A parabolic quantum dot with Rashba coupling and an exchange field

An electron in the continuum plane has H = ½π² + ½r² + (σ_xπ_y − σ_yπ_x) + ½σ_z, with π = p, Pauli matrices σ and ħ = m = e = 1. Enclose E, the lowest level with J = L_z + σ_z/2 = −5/2.

Bounds, including intermediate ones, are rounded outwards (lower ones down, upper ones up). Relative gaps and percentages come from the printed numbers.

With n₊ and n₋ circular quanta, L_z = n₊ − n₋ and the energy is 1 + n₊ + n₋ + ½σ_z. The coupling raises n₊ while turning ↑ to ↓, with the squared element (n₊ + 1), and raises n₋ while turning ↓ to ↑, with (n₋ + 1). The sector is a chain with energies aᵢ and bonds bᵢ from i to i + 1:
i | n₊, n₋, spin | aᵢ | bᵢ²
0 | 0, 2, ↓ | 2.5 | 3
1 | 0, 3, ↑ | 4.5 | 1
2 | 1, 3, ↓ | 4.5 | 4
3 | 1, 4, ↑ | 6.5 | 2
4 | 2, 4, ↓ | 6.5 | 5
5 | 2, 5, ↑ | 8.5 | 3
6 | 3, 5, ↓ | 8.5 | 6
7 | 3, 6, ↑ | 10.5 | 4
8 | 4, 6, ↓ | 10.5 | 7
9 | 4, 7, ↑ | 12.5 | 5

Read as a gauge field, the coupling costs 1, and the diamagnetic inequality gives H ≥ 1 − 1 − 0.5 = −0.5.

Cutting the chain gives upper bounds. For lower bounds, Cauchy–Schwarz trades each bond b of the tail for shifts −w and −b²/w of its two sites. If the tail then stays above ε, there are at most as many levels below ε as negative pivots dᵢ = aᵢ − ε − bᵢ²/dᵢ₊₁.

Keep 4 sites, with w alternating between 0.5 and 0.76 from b₃ on. Site 4 becomes 6.5 − 0.76 − 2/0.5 ≥ 1.7400, and site 5 becomes 8.5 − 0.5 − 5/0.76 ≥ 1.4210. Every two sites these rise by 0 and 0.68. At ε = 1.3793:
  d₃ = 5.1207 − 0.5 ≈ 4.6207
  d₂ = 3.1207 − 4/4.6207 ≈ 2.25503
  d₁ = 3.1207 − 1/2.25503 ≈ 2.67725
  d₀ = 1.1207 − 3/2.67725 ≈ 0.00015
With no negative pivots, E ≥ 1.3793. The plain cut at ε = 1.3839 has
  d₃ = 5.1161
  d₂ = 3.1161 − 4/5.1161 ≈ 2.334254
  d₁ = 3.1161 − 1/2.334254 ≈ 2.687698
  d₀ = 1.1161 − 3/2.687698 ≈ −0.000097
With one negative pivot, E ≤ 1.3839.

Keep 8 sites, with w alternating between 0.5 and 0.66 from b₇ on. Site 8 becomes 10.5 − 0.66 − 4/0.5 ≥ 1.84000000, and site 9 becomes 12.5 − 0.5 − 7/0.66 ≥ 1.39393939. Every two sites these rise by 0 and 0.48. At ε = 1.37982021:
  d₇ = 9.12017979 − 0.5 ≈ 8.6202
  d₆ = 7.12017979 − 6/8.6202 ≈ 6.42414
  d₅ = 7.12017979 − 3/6.42414 ≈ 6.653191
  d₄ = 5.12017979 − 5/6.653191 ≈ 4.3686607
  d₃ = 5.12017979 − 2/4.3686607 ≈ 4.66237358
  d₂ = 3.12017979 − 4/4.66237358 ≈ 2.262247681
  d₁ = 3.12017979 − 1/2.262247681 ≈ 2.678141543
  d₀ = 1.12017979 − 3/2.678141543 ≈ 0.000000012
With no negative pivots, E ≥ 1.37982021. The plain cut at ε = 1.37982055 has
  d₇ = 9.12017945
  d₆ = 7.12017945 − 6/9.12018 ≈ 6.462298
  d₅ = 7.12017945 − 3/6.462298 ≈ 6.6559483
  d₄ = 5.12017945 − 5/6.6559483 ≈ 4.36897169
  d₃ = 5.12017945 − 2/4.36897169 ≈ 4.6624058268
  d₂ = 3.12017945 − 4/4.6624058268 ≈ 2.2622532744
  d₁ = 3.12017945 − 1/2.2622532744 ≈ 2.6781422956
  d₀ = 1.12017945 − 3/2.6781422956 ≈ −0.000000014
With one negative pivot, E ≤ 1.37982055.

In exact arithmetic, with gaps relative to the oscillator energy 1:
sites | first w | lower | upper | relative gap | seconds
1 | 1.2 | 1.2 | 2.6 | 1.4 | 0.03
2 | 0.5 | 1.36 | 1.51 | 0.15 | 0.04
3 | 0.87 | 1.379 | 1.414 | 0.035 | 0.04
4 | 0.5 | 1.3793 | 1.3839 | 0.0046 | 0.04
5 | 0.76 | 1.37981 | 1.38048 | 6.7e-4 | 0.04
6 | 0.5 | 1.379816 | 1.379871 | 5.5e-5 | 0.04
8 | 0.5 | 1.37982021 | 1.37982055 | 3.4e-7 | 0.04
10 | 0.5 | 1.3798202362 | 1.3798202375 | 1.3e-9 | 0.04

The eigenstate's weights on sites 0 to 7 are about 0.65928, 0.27576, 0.05388, 0.00991, 0.00104, 1.2e-4, 8.5e-6 and 6.8e-7 (uncertified). They give ⟨σ_z⟩ ≈ −0.428. Second-order perturbation theory from site 0 gives 2.5 − 3/2 ≈ 1.000, which is below the best lower bound by 38% of 1.

The lowest level at six values of J:
J | without the coupling | lower | upper
3/2 | 2.5 | 0.88664 | 0.88665
1/2 | 1.5 | 0.28031 | 0.28032
−1/2 | 0.5 | −0.00001 | 0.00001
−3/2 | 1.5 | 0.65865 | 0.65866
−5/2 | 2.5 | 1.37982 | 1.37983
−7/2 | 3.5 | 2.13762 | 2.13763
Of these, J = −1/2 is the lowest.